Do 5fδ and 6hδ cross in FN¹⁵⁺?

An electron in ℝ³ has H = −½Δ − 9/r_A − 7/r_B in atomic units, with A and B fixed R apart. In ξ = (r_A+r_B)/R and η = (r_B−r_A)/R, the level 5fδ has axial angular momentum m = 2, one node in ξ and one node in η, and 6hδ has m = 2, no node in ξ and 3 nodes in η (the names are those of the united atom). Are their energies E(R) ever equal?

Bounds are rounded outwards (lower ones down, upper ones up). The column "apart by at least" and the percentage come from the printed bounds.

5fδ starts from charge 16's 5f as −128/25. 4dδ and 5fδ never cross, so at large R they end at −81/32 (n = 4 on A) and −81/50 (n = 5 on A), 5fδ with parabolic numbers n₁ = 1, n₂ = 1. There it is about −81/50 − 7/R.
6hδ starts from charge 16's 6h as −32/9 − 0.06962R². 3dδ, 4fδ, 5gδ and 6hδ never cross, so at large R they end at −9/2 (n = 3 on A), −49/18 (n = 3 on B), −81/32 (n = 4 on A) and −81/50 (n = 5 on A), 6hδ with parabolic numbers n₁ = 0, n₂ = 2. There it is about −81/50 − 7/R − 35/(3R²).
These series put 5fδ lower at small R and 6hδ lower at large R.

With E = −2p²/R², 2r_Ar_B(H−E) is the sum of X = −∂(ξ²−1)∂ + 4/(ξ²−1) + p²(ξ²−1) − 16Rξ on ξ > 1 and Y = −∂(1−η²)∂ + 4/(1−η²) + p²(1−η²) − 2Rη on |η| < 1. 5fδ pairs X's second eigenvalue α with Y's second β, and 6hδ the lowest with the fourth. As α + β grows with p and vanishes at the level, a level is above a trial energy exactly when its α + β > 0 there. On Laguerre and Legendre series, X and Y are diagonal plus a sum of squares. Dropping the squares beyond a cut gives exact floors under α and β, and zeroing the coefficients beyond it gives ceilings.
At R = 2.5 and p = 3.5, 5fδ has α ≤ −22.6 and β ≤ 20.4, so α + β ≤ −2.2; 6hδ has α ≥ −36.4 and β ≥ 37.0, so α + β ≥ 0.6. So 5fδ < −2(3.5/2.5)² < 6hδ.
At R = 4 and p = 5.4, 5fδ has α ≥ −29 and β ≥ 32, so α + β ≥ 3; 6hδ has α ≤ −48.7 and β ≤ 47.2, so α + β ≤ −1.5. So 6hδ < −2(5.4/4)² < 5fδ.
Hence they cross between 2.5 and 4. At 4, cuts at N Laguerre and L Legendre terms give:
N | L | 6hδ | 5fδ | apart by at least | time
3 | 5 | [−4.42, −3.62] | [−3.58, −3.40] | 0.04 | 10 ms
3 | 7 | [−3.90, −3.75] | [−3.46, −3.41] | 0.29 | 10 ms
4 | 9 | [−3.767, −3.765] | [−3.425, −3.424] | 0.34 | 10 ms

Bisecting [2.5, 4], with cuts that enclose each level to 1/30 of their difference before rounding:
R | 5fδ | 6hδ | lower | N, L (each the larger of the two levels')
3 | [−3.874, −3.873] | [−3.860, −3.859] | 5fδ | 4, 9
3.5 | [−3.64, −3.63] | [−3.84, −3.83] | 6hδ | 4, 8
3.2 | [−3.776, −3.774] | [−3.855, −3.852] | 6hδ | 4, 8
3.1 | [−3.825, −3.823] | [−3.857, −3.856] | 6hδ | 4, 9
3.05 | [−3.8485, −3.8482] | [−3.8584, −3.8581] | 6hδ | 4, 9
3.02 | [−3.8633, −3.8632] | [−3.8588, −3.8587] | 5fδ | 5, 10
3.04 | [−3.8533, −3.8532] | [−3.8586, −3.8583] | 6hδ | 5, 9
3.03 | [−3.85824, −3.85823] | [−3.85855, −3.85854] | 6hδ | 5, 10
A crossing lies in [3.02, 3.03], a range of 0.33%. The product RE falls as R grows, by the virial theorem, so the energy there is between 3.03×(−3.8583)/3.02 ≥ −3.872 and 3.02×(−3.8632)/3.03 ≤ −3.850, using long cuts for 5fδ's floor at 3.03 and its ceiling at 3.02.

There, uncertified, 5fδ has kinetic energy 2.35, ⟨ξ⟩ = 1.69 and ⟨η⟩ = −0.24 in its eigenfunctions of X and Y, and 6hδ has 3.80, 1.58 and −0.04, so the slopes differ by 1.45/3.02 ≈ 0.48. Both have m = 2, yet the non-crossing rule fails, because α is a further conserved quantity: about −24.4 for 5fδ and −40.2 for 6hδ.

Since RE falls, on a stretch [x, y] the difference 5fδ − 6hδ is at least (y × 5fδ's floor at y − x × 6hδ's ceiling at x)/y:
on [6.7, 8], (6.7×3.1 − 8×2.54)/8 ≥ 0.0562;
on [5.3, 6.7], (5.3×3.47 − 6.7×2.72)/6.7 ≥ 0.0249;
on [4.34, 5.3], (4.34×3.7 − 5.3×3.01)/5.3 ≥ 0.0198;
on [4, 4.34], (4×3.76 − 4.34×3.3)/4.34 ≥ 0.165.
That excludes a crossing from 4 to 8.